Bounds on the magnetization curve of the spin-3/2 Heisenberg antiferromagnet on the J₁–J₂ triangular lattice, J = (1, 1/2)

Spins 3/2 sit on the infinite J₁–J₂ triangular lattice. Its 2D cell has one site (A), and A(1,0) is A shifted by (1,0) cells. Each cell's six bonds form two symmetry classes:
class 1, J₁ = 1: A–A(1,0), A–A(0,1), A–A(1,−1) (first neighbours, making a connected net)
class 2, J₂ = 1/2: A–A(1,1), A–A(2,−1), A–A(1,−2) (second neighbours, making separate nets)
H = Σ J Sᵢ·Sⱼ − h Σ Sᶻᵢ counts each bond once, with ħ = 1. Bound the ground-state energy per site e at every h ≥ 0, and the field h* at which all spins become polarized.

Decimal bounds and ranges are rounded outwards (lower ends down, upper ends up). Gaps come from the rounded bounds.

Let c₁, c₂ be the mean of ⟨S·S⟩ over each class, and m that of ⟨Sᶻ⟩. Then e = 3c₁ + (3/2)c₂ − hm. A piece with total spin T has Tᶻ ≤ T, so any rising line under its levels, plotted against T, is an operator inequality in Tᶻ. Averaged over the piece's symmetry copies, it holds for these means in any state. S₁, S₂, … are a piece's spins as listed, and a sum of spins shares its letter with its quantum number.

The bond A–A(1,0) has levels −15/4, −11/4, −3/4, 9/4 at T = 0, 1, 2, 3, so c₁ ≥ max[−15/4, 2m − 15/4, 4m − 19/4, 6m − 27/4].
The bond A–A(1,1) likewise gives c₂ ≥ max[−15/4, 2m − 15/4, 4m − 19/4, 6m − 27/4].
(a) On the complete multipartite graph of 1 + 2 + 2 + 2 sites {A, A(1,0), A(−1,0), A(0,1), A(0,−1), A(1,−1), A(−1,1)}, K = S₂+S₃, L = S₄+S₅, M = S₆+S₇ and T = S₁+K+L+M give S₁·K + S₁·L + S₁·M + K·L + K·M + L·M = (1/2)T(T+1) − (1/2)M(M+1) − (1/2)L(L+1) − (1/2)K(K+1) − 15/8. Its lowest level for each T is −39/2, −18, −31/2, −12, −15/2, −2, 9/2, 12, 41/2, 30, 81/2 at T = 1/2, 3/2, 5/2, 7/2, 9/2, 11/2, 13/2, 15/2, 17/2, 19/2, 21/2, and Tᶻ averages to 7m. So
  12c₁ + 6c₂ ≥ max[−39/2, (21/2)m − 81/4, (35/2)m − 87/4, (49/2)m − 97/4, (63/2)m − 111/4, (77/2)m − 129/4, (91/2)m − 151/4, (105/2)m − 177/4, (119/2)m − 207/4, (133/2)m − 241/4, (147/2)m − 279/4].

Minimizing e under these, with c₁ ≤ 9/4, c₂ ≤ 9/4 and |m| ≤ 3/2, gives a broken line:
h | optimal c₁, c₂ | optimal m | e ≥
0 to 21/8 | 5/28, −101/28 | 1/14 | −39/8 − (1/14)h
21/8 to 35/8 | 9/56, −93/28 | 3/14 | −9/2 − (3/14)h
35/8 to 49/8 | 19/84, −85/28 | 5/14 | −31/8 − (5/14)h
49/8 to 63/8 | 3/8, −11/4 | 1/2 | −3 − (1/2)h
63/8 to 77/8 | 13/28, −61/28 | 9/14 | −15/8 − (9/14)h
77/8 to 91/8 | 107/168, −45/28 | 11/14 | −1/2 − (11/14)h
91/8 to 105/8 | 25/28, −29/28 | 13/14 | 9/8 − (13/14)h
105/8 to 119/8 | 65/56, −9/28 | 15/14 | 3 − (15/14)h
119/8 to 133/8 | 121/84, 15/28 | 17/14 | 41/8 − (17/14)h
133/8 to 147/8 | 101/56, 39/28 | 19/14 | 15/2 − (19/14)h
above 147/8 | 9/4, 9/4 | 3/2 | 81/8 − (3/2)h
As e is concave in h, and its slope is at least −3/2, only the corners need proof, each by a positive combination of the inequalities. For example:
  h = 0: e = (3/2)(2c₁ + c₂) ≥ −39/8
  h = 77/8: e = (1/8)(24c₁ + 12c₂ − 77m) ≥ −129/16
  h = 147/8: e = (3/8)(8c₁ + 4c₂ − 49m) ≥ −279/16

Trial states give upper bounds. In the cone state the spins have an azimuth advancing by 0° and 180° per cell along the axes, and one polar angle θ. So e ≤ −(27/8) sin²θ + (81/8) cos²θ − (3/2)h cos θ, which is least at cos θ = (1/18)h, up to 1.
State 1 has all spins up: c₁ = 9/4, c₂ = 9/4 and m = 3/2, so e ≤ 81/8 − (3/2)h.

The pieces are added one at a time below. Gaps are relative to 3.375, the size of the trial energy at h = 0. The last column is what the inequalities allow once e is at most the trial energy, before that is rounded.
h | e ≥ from bonds | with (a) | e ≤ | gap | m over its saturated value
0 | −16.875 | −4.875 | −3.375 (cone) | 44% | ≤ 0.30
5 | −16.875 | −5.661 | −4.416 (cone) | 37% | ≤ 0.53
10 | −17.375 | −8.358 | −7.541 (cone) | 24% | 0.25 to 0.74
15 | −19.875 | −13.090 | −12.750 (cone) | 10% | 0.60 to 0.93

Above h = 147/8 the lower bound equals the polarized state's energy, so h* ≤ 147/8. The cone is lower than that state up to h = 18. So 18.000 ≤ h* ≤ 18.375.